Two-electron density-matrix bounds for singlet Be₂, (4e, 8o)

The bond length is set to 2.52 Å. H is the Coulomb Hamiltonian of 4 electrons in the 8 natural orbitals of a ¹Ag CASSCF/cc-pVDZ solution, with 2 inner orbitals (1 ag, 1 b₁u) kept full. This finite model is defined by its integrals in double precision, and its lower bounds say nothing about the continuum.

Orbitals (D2h labels; main atomic weights):
1 (ag): σ; Be 2s 96%
2 (b₁u): σ*; Be 2s 95%
3 (ag): σ; Be 2p 96%
4 (b₂u), 5 (b₃u): π; Be 2p 99%
6 (b₂g), 7 (b₃g): π*; Be 2p 100%
8 (b₁u): σ*; Be 2p 95%

The determinant Φ with occupations |22000000⟩ lies at −29.1325 hartree. E is H's lowest singlet eigenvalue, in millihartree (mEh) from there, and −E will be called the correlation energy. How closely does each positivity condition bound E, and what does it forbid?

Energy bounds are rounded outwards (lower ones down, upper ones up). The gaps and percentages that follow come from the printed numbers, and are rounded down where marked ≥.

⟨H⟩ is linear in the one- and two-electron density matrices (the moments), so its minimum under conditions that every state obeys is a lower bound, here certified in interval arithmetic. The minimizing moments are called the optimum. With annihilators a, occupations n = a†a and their total N, ⟨B†B⟩ ≥ 0 for any linear combination B of monomials aa (D), a†a† (Q) or a†a (G). For aaa (T1) or a†aa (T2), the three-electron terms cancel in ⟨B†B + BB†⟩ ≥ 0. The moments are spin-invariant, and obey the sum rules ⟨X(N − 4)⟩ = ⟨XS_z⟩ = 0 for X = 1 or a†a. So the 4 electrons form 3 singlet and 3 triplet pairs, and the 12 holes 21 and 45. The 202 distinct moments fill blocks of these sizes.
operators | Ag | B₁g | B₂g | B₃g | Au | B₁u | B₂u | B₃u
D, Q, spin 0 | 10 | 2 | 4 | 4 | 2 | 6 | 4 | 4
D, Q, spin 1 | 2 | 2 | 4 | 4 | 2 | 6 | 4 | 4
G, spin 0 | 12 | 4 | 8 | 8 | 4 | 12 | 8 | 8
G, spin 1 | 12 | 4 | 8 | 8 | 4 | 12 | 8 | 8
T1, spin 1/2 | 26 | 16 | 21 | 21 | 16 | 26 | 21 | 21
T1, spin 3/2 | 6 | 8 | 7 | 7 | 8 | 6 | 7 | 7
T2, spin 1/2 | 80 | 48 | 64 | 64 | 48 | 80 | 64 | 64
T2, spin 3/2 | 32 | 24 | 28 | 28 | 24 | 32 | 28 | 28

H couples Φ by V = 73 mEh to a function with occupations |20200000⟩ that lies Δ = 215 above it, so those two alone reach about Δ/2 − √(V² + Δ²/4) = −22. Full CI (60 ¹Ag functions) gives a state Ψ with the leading weights |22000000⟩ 0.799, |20200000⟩ 0.062, |11001100⟩ 0.026, |11010010⟩ 0.026, |11100001⟩ 0.016, |20020000⟩ 0.011 and occupations 1.864, 1.717, 0.154, 0.073, 0.073, 0.048, 0.048, 0.023. Ψ proves E ≤ −88.661 and is numerically exact, so a lower bound's gap to that is its own slack. Among cheaper upper bounds, CISD (21 functions) gives −81.8 and CISDT (39 functions) gives −82.5.

In the ladder, Pauli caps each spin orbital at one electron. An eigenvalue is the least value of a condition's mean square over B with coefficients of norm 1, and the last column has those below −10⁻⁵ of the next two conditions, at each optimum.
conditions | E ≥ | gap | gap over −E | seconds | eigenvalues
D | −357 | 268.339 | 303% | 0.08 | Q −0.93, G −1.9
D+Pauli | −357 | 268.339 | 303% | 0.09 | Q −0.93, G −1.9
DQ | −204.2 | 115.539 | 130% | 0.1 | G −0.43, T1 −0.16
DG | −94.89 | 6.229 | 7.0% | 0.2 | Q −0.023, T1 −0.028
DQG | −94.63 | 5.969 | 6.7% | 0.2 | T1 −0.015, T2 −0.026
DQG+T1 | −94.10 | 5.439 | 6.1% | 0.4 | T2 −0.016
DQG+T2 | −88.890 | 0.229 | 0.26% | 1.4 | –
DQG+T1+T2 | −88.890 | 0.229 | 0.26% | 1.9 | –

The D+Pauli optimum violates Q, for example on orbitals 1 [σ] and 2 [σ*]. Take B₁ = a†₂↑a†₂↓ and B₂ = a†₁↑a†₁↓.
rounded mean of | Ψ | D+Pauli
B₁†B₁ = (1−n₂↑)(1−n₂↓) = 1 − n₂↑ − n₂↓ + n₂↑n₂↓ | 0.107 | 0.513
B₂†B₂ = (1−n₁↑)(1−n₁↓) = 1 − n₁↑ − n₁↓ + n₁↑n₁↓ | 0.033 | 0.416
B₁†B₂ = a₂↓a₂↑a†₁↑a†₁↓ = a†₁↑a†₁↓a₂↓a₂↑ | 0.039 | −1.299
In the last column the cross term's size exceeds the Cauchy–Schwarz limit √(0.513×0.416) = 0.462. For B = B₁ + B₂, ⟨B†B⟩ = 0.513 + 0.416 − 2×1.299 = −1.669, against 0.218 in Ψ. In all, Q closes 57% of the D+Pauli gap. Imposing this 2×2 block alone gives E ≥ −293, or 42% of the gain from Q. All of Q on these 2 orbitals gives E ≥ −262.1, or 62% of that gain.

The DQ optimum violates G, for example on orbitals 1 [σ] and 2 [σ*]. Take B₁ = a†₂↓a₁↓ and B₂ = a†₁↑a₂↑.
rounded mean of | Ψ | DQ
B₁†B₁ = n₁↓(1−n₂↓) = n₁↓ − n₁↓n₂↓ | 0.131 | 0.140
B₂†B₂ = (1−n₁↑)n₂↑ = n₂↑ − n₁↑n₂↑ | 0.057 | 0.024
B₁†B₂ = a†₁↓a₂↓a†₁↑a₂↑ = a†₁↑a†₁↓a₂↓a₂↑ | 0.039 | −0.234
In the last column the cross term's size exceeds the Cauchy–Schwarz limit √(0.140×0.024) = 0.058. For B = B₁ + B₂, ⟨B†B⟩ = 0.140 + 0.024 − 2×0.234 = −0.304, against 0.266 in Ψ. In all, G closes 95% of the DQ gap. Imposing this 2×2 block alone gives E ≥ −202.9, or 1.2% of the gain from G. All of G on these 2 orbitals gives E ≥ −202.9, or 1.2% of that gain.

The DG optimum violates Q, for example on orbitals 1, 3 [σ] and 4, 5 [π]. Take B₁ = a†₅↑a†₅↓, B₂ = a†₄↑a†₄↓, B₃ = a†₃↑a†₃↓ and B₄ = a†₁↑a†₁↓.
rounded mean of | Ψ | DG
B₁†B₁ = (1−n₅↑)(1−n₅↓) = 1 − n₅↑ − n₅↓ + n₅↑n₅↓ | 0.9500 | 0.9465
B₂†B₂ = (1−n₄↑)(1−n₄↓) = 1 − n₄↑ − n₄↓ + n₄↑n₄↓ | 0.9500 | 0.9465
B₃†B₃ = (1−n₃↑)(1−n₃↓) = 1 − n₃↑ − n₃↓ + n₃↑n₃↓ | 0.9138 | 0.9038
B₄†B₄ = (1−n₁↑)(1−n₁↓) = 1 − n₁↑ − n₁↓ + n₁↑n₁↓ | 0.0327 | 0.0375
B₁†B₂ = a₅↓a₅↑a†₄↑a†₄↓ = a†₄↑a†₄↓a₅↓a₅↑ | 0.0217 | 0.0283
B₁†B₃ = a₅↓a₅↑a†₃↑a†₃↓ = a†₃↑a†₃↓a₅↓a₅↑ | 0.0325 | 0.0401
B₁†B₄ = a₅↓a₅↑a†₁↑a†₁↓ = a†₁↑a†₁↓a₅↓a₅↑ | −0.0956 | −0.1263
B₂†B₃ = a₄↓a₄↑a†₃↑a†₃↓ = a†₃↑a†₃↓a₄↓a₄↑ | 0.0325 | 0.0401
B₂†B₄ = a₄↓a₄↑a†₁↑a†₁↓ = a†₁↑a†₁↓a₄↓a₄↑ | −0.0956 | −0.1263
B₃†B₄ = a₃↓a₃↑a†₁↑a†₁↓ = a†₁↑a†₁↓a₃↓a₃↑ | −0.0554 | −0.0885
For B = 2B₁ + 2B₂ + B₃ + 14B₄, the last column gives ⟨B†B⟩ = 4×0.9465 + 4×0.9465 + 0.9038 + 196×0.0375 + 8×0.0283 + 4×0.0401 − 56×0.1263 + 4×0.0401 − 56×0.1263 − 28×0.0885 = −0.2506, against 3.0982 in Ψ. In all, Q closes 4.2% of the DG gap. Imposing this 4×4 block alone gains next to nothing. All of Q on these 4 orbitals gives E ≥ −94.87, or 7.7% of the gain from Q.

T1 closes 8.9% of the DQG gap. Its eigenvalue −0.015 at that optimum belongs to B = 0.69 a₃↑a₂↓a₁↑ − 0.62 a₃↑a₂↑a₁↓ + 0.26 a₃↓a₃↑a₂↑ + 0.11 a₇↓a₄↑a₃↑ + 0.11 a₆↓a₅↑a₃↑ + …

The DQG optimum violates T2, for example on orbitals 1, 3 [σ]. For B = a†₃↓a₃↑a₁↑ (braces are anticommutators), {B†, B} = n₁↑n₃↑(1−n₃↓) + (1−n₁↑)(1−n₃↑)n₃↓ = n₃↓ + n₁↑n₃↑ − n₁↑n₃↓ − n₃↑n₃↓ has the mean 0.0021 in Ψ, but −0.0018 in that optimum. In all, T2 closes 96% of the DQG gap. Imposing this inequality alone gives E ≥ −94.61, or 0.3% of the gain from T2. All of T2 on these 2 orbitals gives E ≥ −94.52, or 1.9% of that gain.

The DQG+T1 optimum violates T2, for example on orbitals 1 [σ], 2 [σ*], 3 [σ], 5 [π] and 6 [π*]. Take B₁ = a†₁↓a₆↑a₃↓, B₂ = a†₃↑a₅↑a₂↑ and B₃ = a†₅↓a₃↓a₂↑, with {B₁†, B₂} = 0.
rounded mean of | Ψ | DQG+T1
{B₁†, B₁} = (1−n₁↓)n₃↓n₆↑ + n₁↓(1−n₃↓)(1−n₆↑) = n₁↓ − n₁↓n₃↓ − n₁↓n₆↑ + n₃↓n₆↑ | 0.8575 | 0.8451
{B₂†, B₂} = n₂↑(1−n₃↑)n₅↑ + (1−n₂↑)n₃↑(1−n₅↑) | 0.0834 | 0.0956
{B₃†, B₃} = n₂↑n₃↓(1−n₅↓) + (1−n₂↑)(1−n₃↓)n₅↓ | 0.0264 | 0.0186
{B₁†, B₃} = [n₃↓ + (1−n₃↓)]a†₅↓a†₆↑a₂↑a₁↓ = a†₅↓a†₆↑a₂↑a₁↓ | −0.0837 | −0.0840
{B₂†, B₃} = [n₂↑ + (1−n₂↑)]a†₅↑a†₅↓a₃↓a₃↑ = a†₅↑a†₅↓a₃↓a₃↑ | 0.0325 | 0.0359
For B = B₁ − 3B₂ + 8B₃, the last column gives ⟨B†B + BB†⟩ = 0.8451 + 9×0.0956 + 64×0.0186 − 16×0.0840 − 48×0.0359 = −0.1713, against 0.3985 in Ψ. In all, T2 closes 96% of the DQG+T1 gap. Imposing this 3×3 block alone gives E ≥ −94.07, or 0.6% of the gain from T2. All of T2 on these 5 orbitals gives E ≥ −93.60, or 9.6% of that gain.

The optima's moments, here and above, are uncertified. In this selection, n with no arrow counts both spins, and S is an orbital's spin.
rounded mean of | Ψ | DQG+T1+T2 | DQG+T1 | DQG | DQ
n₁ | 1.864 | 1.863 | 1.843 | 1.843 | 1.479
n₂ | 1.717 | 1.715 | 1.694 | 1.699 | 1.247
n₃ | 0.154 | 0.155 | 0.174 | 0.173 | 0.217
n₄, n₅ | 0.073 | 0.073 | 0.082 | 0.082 | 0.268
n₆, n₇ | 0.048 | 0.049 | 0.049 | 0.048 | 0.220
n₈ | 0.023 | 0.023 | 0.027 | 0.026 | 0.082
a†₃↑a†₃↓a₂↓a₂↑ | −0.231 | −0.231 | −0.250 | −0.246 | −0.058
a†₄↑a†₄↓a₂↓a₂↑ | −0.100 | −0.101 | −0.090 | −0.094 | 0.247
a†₄↑a†₄↓a₁↓a₁↑ | −0.096 | −0.097 | −0.127 | −0.123 | −0.310
S₁·S₂ | −0.045 | −0.045 | −0.028 | −0.021 | 0.034
S₄·S₇ | −0.020 | −0.020 | −0.020 | −0.021 | 0.064

So −88.890 ≤ E ≤ −88.661. CISD provably holds at least 81.8/94.63 ≥ 86.4% of the correlation energy by DQG, and 81.8/88.890 ≥ 92.0% by DQG+T1+T2.